Ground-state bootstrap of a soft mode with two components

On the whole of ℝ², with ħ = 1, H = ½(p_x² + p_y²) + V and
  V = −0.5(x² + y²) + 0.5(x² + y²)² + 0.25(x² + y²)³ + 0.5xy.
Bound the ground energy E₀ on both sides.

Bounds, including derived ones, are rounded outwards (lower ones down, upper ones up). Widths and growth factors come from the printed numbers, and keep two significant digits.

Expanded, V = 0.25x⁶ + 0.75x⁴y² + 0.75x²y⁴ + 0.25y⁶ + 0.5x⁴ + x²y² + 0.5y⁴ − 0.5x² + 0.5xy − 0.5y². The ground state is invariant under (x, y) → (−x, −y) and (x, y) → (y, x). The partial derivatives of V are
  V_x = 1.5x⁵ + 3x³y² + 1.5xy⁴ + 2x³ + 2xy² − x + 0.5y
  V_y = 1.5x⁴y + 3x²y³ + 1.5y⁵ + 2x²y + 2y³ + 0.5x − y
Stationarity, ⟨[H, O]⟩ = 0, gives
  O = xp_x: ⟨p_x²⟩ = 1.5⟨x⁶⟩ + 3⟨x⁴y²⟩ + 1.5⟨x²y⁴⟩ + 2⟨x⁴⟩ + 2⟨x²y²⟩ − ⟨x²⟩ + 0.5⟨xy⟩
So E₀ = ⟨ε⟩, with ε = x⁶ + 3x⁴y² + 3x²y⁴ + y⁶ + 1.5x⁴ + 3x²y² + 1.5y⁴ − x² + xy − y².

Every state has ⟨O†O⟩ ≥ 0, and the ground state also has ⟨O†[H, O]⟩ ≥ 0, as O cannot lower its energy. For O = ∂_x + W, with a polynomial W, these are ⟨P⟩ ≥ 0 and ⟨N⟩ ≥ 0, where
  P = xV_x + W² − W_x, N = ½V_xx − 2WV_x + 0.5|∇W|², and likewise in the other variables.

From below:
  O = ∂_x + 1.1x + 0.186y + 0.603x³ − 0.018x²y + 0.599xy² − 0.08y³: P₁ = 1.863609x⁶ − 0.021708x⁵y + 3.722718x⁴y² − 0.118044x³y³ + 1.861681x²y⁴ − 0.09584xy⁵ + 0.0064y⁶ + 3.3266x⁴ + 0.184716x³y + 3.311104x²y² + 0.046828xy³ − 0.02976y⁴ − 1.599x² + 0.9452xy − 0.564404y² − 1.1
  O = ∂_y + 0.186x + 1.1y − 0.08x³ + 0.599x²y − 0.018xy² + 0.603y³: P₂ = 0.0064x⁶ − 0.09584x⁵y + 1.861681x⁴y² − 0.118044x³y³ + 3.722718x²y⁴ − 0.021708xy⁵ + 1.863609y⁶ − 0.02976x⁴ + 0.046828x³y + 3.311104x²y² + 0.184716xy³ + 3.3266y⁴ − 0.564404x² + 0.9452xy − 1.599y² − 1.1
  ε − 0.5P₁ − 0.5P₂ = 0.0649955x⁶ + 0.058774x⁵y + 0.2078005x⁴y² + 0.118044x³y³ + 0.2078005x²y⁴ + 0.058774xy⁵ + 0.0649955y⁶ − 0.14842x⁴ − 0.115772x³y − 0.311104x²y² − 0.115772xy³ − 0.14842y⁴ + 0.081702x² + 0.0548xy + 0.081702y² + 1.1
This equals 1.0954 + Σ vᵀGv, where the positive pivots of G's Gaussian elimination show that it is a sum of squares:
  v = (y², x², 1), G = [0.00338, 0.003248, −0.003649; 0.003248, 0.00338, −0.003649; −0.003649, −0.003649, 0.0046], pivots ≈ 0.0034, 2.6×10⁻⁴, 5.8×10⁻⁴
  v = (y³, xy², x²y, x³, y, x), G = [0.0649955, 0.029387, 0.0675, 0.02, −0.0759, −0.0234; 0.029387, 0.0728005, 0.039022, 0.0675, −0.034486, −0.0794; 0.0675, 0.039022, 0.0728005, 0.029387, −0.0794, −0.0345; 0.02, 0.0675, 0.029387, 0.0649955, −0.023386, −0.0759; −0.0759, −0.034486, −0.0794, −0.023386, 0.089, 0.0274; −0.0234, −0.0794, −0.0345, −0.0759, 0.0274, 0.089], pivots ≈ 0.065, 0.060, 0.0015, 0.0014, 1.2×10⁻⁴, 6.9×10⁻⁵
Hence E₀ ≥ 1.0954.

From above:
  O = ∂_x + 2.9x + 0.1y: N₃ = −8.7x⁶ − 0.3x⁵y − 17.4x⁴y² − 0.6x³y³ − 8.7x²y⁴ − 0.3xy⁵ − 7.85x⁴ − 0.4x³y − 7.1x²y² − 0.4xy³ + 0.75y⁴ + 8.8x² − 2.7xy + 0.9y² + 3.71
  O = ∂_y + 0.1x + 2.9y: N₄ = −0.3x⁵y − 8.7x⁴y² − 0.6x³y³ − 17.4x²y⁴ − 0.3xy⁵ − 8.7y⁶ + 0.75x⁴ − 0.4x³y − 7.1x²y² − 0.4xy³ − 7.85y⁴ + 0.9x² − 2.7xy + 8.8y² + 3.71
  −ε − 0.16N₃ − 0.16N₄ = 0.392x⁶ + 0.096x⁵y + 1.176x⁴y² + 0.192x³y³ + 1.176x²y⁴ + 0.096xy⁵ + 0.392y⁶ − 0.364x⁴ + 0.128x³y − 0.728x²y² + 0.128xy³ − 0.364y⁴ − 0.552x² − 0.136xy − 0.552y² − 1.1872
This equals −1.81 + Σ vᵀGv:
  v = (y², x², 1), G = [0.43, 0.4, −0.5015; 0.4, 0.43, −0.5015; −0.5015, −0.5015, 0.6228], pivots ≈ 0.43, 0.058, 0.017
  v = (y³, xy², x²y, x³, y, x), G = [0.392, 0.048, 0.329, −0.07, −0.397, 0.062; 0.048, 0.518, 0.166, 0.329, 0.002, −0.382; 0.329, 0.166, 0.518, 0.048, −0.382, 0.002; −0.07, 0.329, 0.048, 0.392, 0.062, −0.397; −0.397, 0.002, −0.382, 0.062, 0.451, −0.068; 0.062, −0.382, 0.002, −0.397, −0.068, 0.451], pivots ≈ 0.39, 0.51, 0.21, 0.15, 0.018, 0.0043
Hence E₀ ≤ 1.81.

Give weight 1 to x and y and weight 3 to each momentum. Both conditions, for all O up to a total weight, and stationarity, for products of two such O, form a semidefinite program in the moments. Its least and greatest ⟨H⟩ bound E₀, and its duals are checked exactly. The width between the bounds is relative to the zero-point energy, E₀ − min V ≈ 1.33.

constraints | free moments | lower | upper | width | seconds
⟨V⟩ with position moments only | 9 | −0.2199 | none | — | 0.02
weight 3, without ⟨O†[H, O]⟩ ≥ 0 | 9 | 1.098 | none | — | 0.04
weight 3 (12 operators) | 12 | 1.098 | 1.45 | 0.26 | 0.07
weight 4 (21 operators) | 21 | 1.1070 | 1.1152 | 0.0062 | 0.1
weight 5 (33 operators) | 31 | 1.113134 | 1.113305 | 1.3×10⁻⁴ | 0.2
weight 6 (51 operators) | 42 | 1.1132295 | 1.1132333 | 2.9×10⁻⁶ | 0.4
weight 7 (75 operators) | 57 | 1.11323156 | 1.11323157 | 7.5×10⁻⁹ | 1

Trial states give E₀ ≤ 1.134 (Hartree product) and E₀ ≤ 1.11323157 (44 oscillator states a variable). The bootstrap's upper bound passes the first at weight 4.

With constraints left out at weight 5, each bound's distance from the opposite end of the best interval, [1.11323156, 1.11323157], grows by the factor in brackets:

restriction | lower | upper
momenta appear in no product | 1.1118 (×15) | 1.45 (×4600)
no O above weight 3 mixes variables | 1.1089 (×44) | 1.25 (×1900)
⟨O†O⟩ only without momenta | 0.62 (×5100) | 1.186 (×990)
⟨O†[H, O]⟩ ≥ 0 only to weight 4, stationarity kept | 1.11309 (×1.5) | 1.1148 (×21)
⟨O†O⟩ only to weight 4 | 1.1101 (×32) | 1.11336 (×1.7)

The same constraints bound other means. The further columns are uncertified.

mean of | certified at weight 5 | a loose optimum at weight 3, without ⟨O†[H, O]⟩ ≥ 0 | Hartree product state
x² | [0.28962, 0.28978] | 0.2821 | 0.28
xy | [−0.01918, −0.01906] | −0.015 | 0 within 10⁻⁴
x⁴ | [0.22176, 0.22204] | 0.2387 | 0.21
p_x² | [0.91040, 0.91056] | 0.89 | 0.92

The loose optimum has ⟨x⁴⟩/⟨x²⟩² = 3.00, while the true ratio is in [2.640, 2.648]. O = x − y − 0.1x³ + 0.11x²y − 0.11xy² + 0.1y³ has zero mean, ⟨O[H, O]⟩ ≤ 0.7876 and ⟨O²⟩ ≥ 0.4947, so E₁ − E₀ ≤ 1.593 (diagonalization gives 1.590). The harmonic approximation min V + ½Σω, with min V ≈ −0.220 and ω ≈ 1.00, 1.96, gives 1.26, which is provably too high.